Bounds on Li₃He⁹⁺ (line with spacings R, 3R/2 and R, R = 1 bohr) carried over from other molecules

Two electrons move in the continuum around fixed nuclei: Li(1), Li(2), Li(3) and He lie on a line in that order, with spacings R, 3R/2 and R, where R = 1. In atomic units Ĥ = h₁ + h₂ + 1/r₁₂, with h = −∇²/2 − 3/r_Li(1) − 3/r_Li(2) − 3/r_Li(3) − 2/r_He. Energies omit the nuclear repulsion, 6/1 + 9/1 + 9/1.5 + 6/2.5 + 9/2.5 + 6/3.5 ≈ 28.714. The point group is C∞v, of whose rotations about the z axis only multiples of 45° are used to sort the states. How well do certified results for other charges and sizes bound the energy E of its lowest singlet and triplet, with no new integral?

Bounds are rounded outwards (lower ones down, upper ones up), with L/κ and its weighted sum rounded down and the cost of missing charge up. Percentages come from the printed numbers.

Let another molecule have the certified lower bound L, and fit on some of these centres when enlarged κ times. Scaling gives κT − ΣZ/r + 1/r₁₂ ≥ L/κ with its charges Z, where T is the kinetic energy. From a library of solved molecules of comparable charge and size, a linear program picks some, with weights w that use no more repulsion than Ĥ has (Σw ≤ 1), and leave a share t = 1 − Σwκ ≥ 0 of T. If charges totalling z are missing once w is rounded down, they and tT are bounded like a hydrogenic atom, which costs z²/t for singlets and 5z²/(8t) for triplets. Then E is at least Σ wL/κ less that cost. Each row names a molecule, its charges and the centres that it is put on, and κ is the first two centres' distance here over that in the molecule (rounded up if irrational). The linear program is run with molecules of up to two, three and then four centres, and a run is left out if it closes under a tenth of the remaining gap to the direct upper bound below.

singlets of diatomics | L | κ | Z at Li(1) | Z at Li(2) | Z at Li(3) | Z at He | L/κ | w
Be₂⁶⁺ (4, 4) on Li(2), Li(3) | −18.805 | 1.5/2.5 = 0.6 | 0 | 4 | 4 | 0 | −31.342 | 0.125
B₂⁸⁺ (5, 5) on Li(1), Li(2) | −32.327 | 1/1.25 = 0.8 | 5 | 5 | 0 | 0 | −40.409 | 0.349
B₂⁸⁺ (5, 5) on Li(3), He | −32.327 | 1/1.25 = 0.8 | 0 | 0 | 5 | 5 | −40.409 | 0.249
F₂¹⁶⁺ (9, 9) on Li(1), Li(3) | −94.620 | 2.5/1.25 = 2 | 9 | 0 | 9 | 0 | −47.310 | 0.139
F₂¹⁶⁺ (9, 9) on Li(2), He | −94.620 | 2.5/1.25 = 2 | 0 | 9 | 0 | 9 | −47.310 | 0.083
weighted sum |  | 0.9974 | 2.996 | 2.992 | 2.996 | 1.992 | −38.5852 | 0.945

With z = 0.004 + 0.008 + 0.004 + 0.008 and t = 0.0026, E ≥ −38.5852 − 0.2216 = −38.8068.

singlets of up to four centres | L | κ | Z at Li(1) | Z at Li(2) | Z at Li(3) | Z at He | L/κ | w
He₃H⁵⁺ (2, 2, 2, 1) on Li(1), Li(2), Li(3), He | −9.356 | 1/1.25 = 0.8 | 2 | 2 | 2 | 1 | −11.695 | 5/23
Li₃H⁸⁺ (3, 3, 3, 1) on Li(1), Li(2), Li(3), He | −18.959 | 1/1 = 1 | 3 | 3 | 3 | 1 | −18.959 | 9/23
Be₄¹⁴⁺ (4, 4, 4, 4) on Li(1), Li(2), Li(3), He | −36.851 | 1/0.8 = 1.25 | 4 | 4 | 4 | 4 | −29.481 | 8/23
weighted sum |  | 1 | 3 | 3 | 3 | 2 | −20.2154 | 22/23

No charge is missing, so E ≥ −20.2154. From above, the library's best singlet trial function for this shape, that of Li₃H⁸⁺ (3, 3, 3, 1) on Li(1), Li(2), Li(3), He, with κ = 1, has T ≤ 7.865, 1/r₁₂ ≤ 1.286 and Σ1/r ≥ 3.193 at Li(1), 4.453 at Li(2), 1.455 at Li(3) and 0.797 at He, so E ≤ 7.865 + (1.286 − 3·3.193 − 3·4.453 − 3·1.455 − 2·0.797) ≤ −19.746.

triplets of diatomics | L | κ | Z at Li(1) | Z at Li(2) | Z at Li(3) | Z at He | L/κ | w
BeLi⁵⁺ (4, 3) on He, Li(3) | −15.518 | 1/2 = 0.5 | 0 | 0 | 3 | 4 | −31.036 | 0.165
Be₂⁶⁺ (4, 4) on Li(2), Li(3) | −18.805 | 1.5/2.5 = 0.6 | 0 | 4 | 4 | 0 | −31.342 | 0.191
BBe⁷⁺ (5, 4) on Li(1), Li(2) | −25.865 | 1/1.5 = 2/3 | 5 | 4 | 0 | 0 | −38.798 | 0.301
BBe⁷⁺ (5, 4) on He, Li(3) | −25.865 | 1/1.5 = 2/3 | 0 | 0 | 4 | 5 | −38.798 | 0.061
F₂¹⁶⁺ (9, 9) on Li(1), Li(3) | −94.619 | 2.5/1.25 = 2 | 9 | 0 | 9 | 0 | −47.310 | 0.165
F₂¹⁶⁺ (9, 9) on Li(2), He | −94.619 | 2.5/1.25 = 2 | 0 | 9 | 0 | 9 | −47.310 | 0.114
weighted sum |  | 29893/30000 | 2.99 | 2.994 | 2.988 | 1.991 | −38.3517 | 0.997

With z = 0.01 + 0.006 + 0.012 + 0.009 and t = 107/30000, E ≥ −38.3517 − 0.2399 = −38.5916.

triplets of up to four centres | L | κ | Z at Li(1) | Z at Li(2) | Z at Li(3) | Z at He | L/κ | w
He₃H⁵⁺ (2, 2, 2, 1) on Li(1), Li(2), Li(3), He | −9.185 | 1/1.25 = 0.8 | 2 | 2 | 2 | 1 | −11.482 | 5/23
Li₃H⁸⁺ (3, 3, 3, 1) on Li(1), Li(2), Li(3), He | −18.361 | 1/1 = 1 | 3 | 3 | 3 | 1 | −18.361 | 9/23
Be₄¹⁴⁺ (4, 4, 4, 4) on Li(1), Li(2), Li(3), He | −36.768 | 1/0.8 = 1.25 | 4 | 4 | 4 | 4 | −29.415 | 8/23
weighted sum |  | 1 | 3 | 3 | 3 | 2 | −19.9122 | 22/23

No charge is missing, so E ≥ −19.9122. From above, the library's best triplet trial function for this shape, that of Li₃H⁸⁺ (3, 3, 3, 1) on Li(1), Li(2), Li(3), He, with κ = 1, has T ≤ 8.834, 1/r₁₂ ≤ 0.585 and Σ1/r ≥ 2.298 at Li(1), 3.120 at Li(2), 3.408 at Li(3) and 1.297 at He, so E ≤ 8.834 + (0.585 − 3·2.298 − 3·3.120 − 3·3.408 − 2·1.297) ≤ −19.653.

Solving this system directly shows the losses. In brackets is each bound's distance from the direct upper bound, relative to the ionization energy (the ion's ground energy, from a separate trial function, less this level's upper bound: −10.593 + 19.898 = 9.305 for ¹Σ⁺, −10.593 + 19.724 = 9.131 for ³Σ⁺):

spin | direct enclosure | direct, without electron repulsion | carried lower bounds | carried upper bound
singlet | [−19.90395, −19.89875] | −21.214 (14%) | −38.8068 (203%), −20.2154 (3.4%) | −19.746 (1.6%)
triplet | [−19.725374, −19.724763] | −20.317 (6.5%) | −38.5916 (207%), −19.9122 (2.1%) | −19.653 (0.79%)